Quantum free energy of scalar vibrations on a two-dimensional net with coordination 5 and 6 at T = 1/4

The infinite net has sites A, B and C in each cell (r₁,r₂). The bonds are A–A(0,1), A–B(−1,−1), A–B(−1,1), A–C, A–C(0,−1), B–B(0,1), B–C, C–C(0,1) and their translates, where a bare letter means cell 0. Each site has one displacement u, with mass 1. Bonds have energy ½κ(u − u′)², with κ = 1 on every bond. With ħ and Boltzmann's constant 1, bound W, the excess of the quantum over the classical free energy per mode.

Bounds are rounded outwards (lower ones down, upper ones up), and the gaps between them come from the printed numbers.

W is the mean of g = T ln(sinh y/y), y = 2√x, over the eigenvalues x = ω² of D, the matrix of force constants. As a sum of T ln(1 + x/ν²) over Matsubara frequencies ν, g(x) has derivatives of alternating sign. The absolute entries of D map the site weights (3, 2, 2) to (32, 22, 22), at most 11 times as much, so x ≤ 11.

Summing the squares in a row of Dᵏ gives the diagonal of D²ᵏ.
At A, D²: 6² + 6×1² = 42; D⁴: 42² + 4×11² + 2×9² + 4² + 6×2² + 4×1² = 2454; D⁶: 314² + 2×109² + 2×106² + 2×70² + 64² + 4×32² + 2×28² + 2×16² + 2×13² + 6² + 6×4² + 4×3² + 8×1² = 165416.
At B, D²: 5² + 5×1² = 30; D⁴: 30² + 2×11² + 3×10² + 4² + 6×2² + 6×1² = 1488; D⁶: 202² + 2×106² + 2×90² + 86² + 64² + 2×32² + 2×31² + 2×29² + 4×13² + 2×10² + 6×4² + 4×3² + 8×1² = 97636.
At C, D²: 5² + 5×1² = 30; D⁴: 30² + 10² + 4×9² + 4×2² + 8×1² = 1348; D⁶: 196² + 86² + 2×71² + 2×70² + 2×29² + 2×28² + 2×16² + 2×13² + 2×12² + 2×10² + 6² + 4×4² + 4×3² + 10×1² = 70428.

For k = 0, 1, …, the moments mₖ = ⟨xᵏ⟩ begin 1, 16/3, 34, 712/3, 5290/3, 41216/3, 111160, 2781872/3. The means of (11 − x)xᵏ begin 17/3, 74/3, 410/3, 2542/3, 5658, 119896/3.

A Gauss, Radau or Lobatto rule replaces the spectrum by a few weighted nodes with the same moments up to order K, fixing none, one or both ends of x's range as nodes. The others are the roots of a polynomial that is orthogonal under the weight which vanishes at those ends. The rule integrates a Hermite interpolant of g, whose remainder has one sign, so rules with a node at 0 give lower bounds and the others upper bounds.
K = 1: Lobatto gives (17/33) g(0) + (16/33) g(11), so W ≥ 0.490.
   Gauss gives g(16/3), so W ≤ 0.599.
K = 2: Radau gives (25/153) g(0) + (128/153) g(51/8), so W ≥ 0.572.
   Radau gives (289/339) g(74/17) + (50/339) g(11) ≈ 0.4371 + 0.1493, so W ≤ 0.587.
K = 3: Lobatto gives (249/2255) g(0) + 0.81547 g(205/37) + (247/3333) g(11) ≈ 0 + 0.50258 + 0.07500, so W ≥ 0.5775.
   Gauss, from the roots of 25x² − 252x + 494, gives 0.43825 g(2.665) + 0.56175 g(7.415) ≈ 0.1520 + 0.4295, so W ≤ 0.5815.
K = 4: Radau, from the roots of 247x² − 3004x + 8159, gives 0.06565 g(0) + 0.55487 g(4.0946) + 0.379477 g(8.06738) ≈ 0 + 0.27127 + 0.30836, so W ≥ 0.5796.
   Radau, from the roots of 747x² − 6437x + 10004, gives 0.30986 g(2.0345) + 0.65393 g(6.5827) + 0.036213 g(11) ≈ 0.08583 + 0.45821 + 0.03665, so W ≤ 0.5807.
K = 5: Lobatto, from the roots of 61x² − 652x + 1517, gives 0.05096 g(0) + 0.42697 g(3.4227) + 0.50100 g(7.2658) + (200/9493) g(11) ≈ 0 + 0.18125 + 0.37739 + 0.02132, so W ≥ 0.57996.
   Gauss, from the roots of 1607x³ − 24524x² + 103279x − 98400, gives 0.18636 g(1.3438) + 0.57814 g(5.2692) + 0.2355 g(8.648) ≈ 0.03609 + 0.34307 + 0.20115, so W ≤ 0.58031.
K = 6: Radau, from the roots of 16400x³ − 286301x² + 1492132x − 2194197, gives 0.03561 g(0) + 0.263779 g(2.49188) + 0.537072 g(5.96615) + 0.163542 g(8.99935) ≈ 0 + 0.086553 + 0.349867 + 0.143709, so W ≥ 0.58012.
   Radau, from the roots of 209182x³ − 2865421x² + 10627241x − 8431404, gives 0.14700 g(1.0863) + 0.5004 g(4.674) + 0.34096 g(7.9375) + 0.01167 g(11) ≈ 0.02357 + 0.27102 + 0.27384 + 0.01181, so W ≤ 0.58024.

Gaps are relative to the last row's midpoint, W ≈ 0.580, and K = 9 is skipped.
K | W ≥ | W ≤ | gap/W
6 | 0.58012 | 0.58024 | 0.021%
7 | 0.580158 | 0.580195 | 0.0064%
8 | 0.580178 | 0.580189 | 0.0019%
10 | 0.5801823 | 0.5801837 | 0.00024%
11 | 0.58018270 | 0.58018316 | 7.9×10⁻⁵%
These rules and 20 exact moments took 0.07 s. The Wigner–Kirkwood series begins 8/9 − 34/45 + 11392/8505 − 8464/2835 ≈ −1.513, with growing terms from the second on. At K = 8, knowing only x ≤ 22 gives W ≤ 0.580192, and having no ceiling W ≤ 0.580195, which multiply the gap by 1.3 and 1.5.

Doubling the mass of every A changes the moments to 1, 13/3, 139/6, 415/3, 7113/8, …, and K = 11 then gives 0.49324709 ≤ W′ ≤ 0.49324733. The reduced isotopic partition-function ratio r per A has ln r = 3(W − W′)/T, so 1.0432244 ≤ ln r ≤ 1.0432329, where Bigeleisen and Mayer's first-order formula gives 2.00.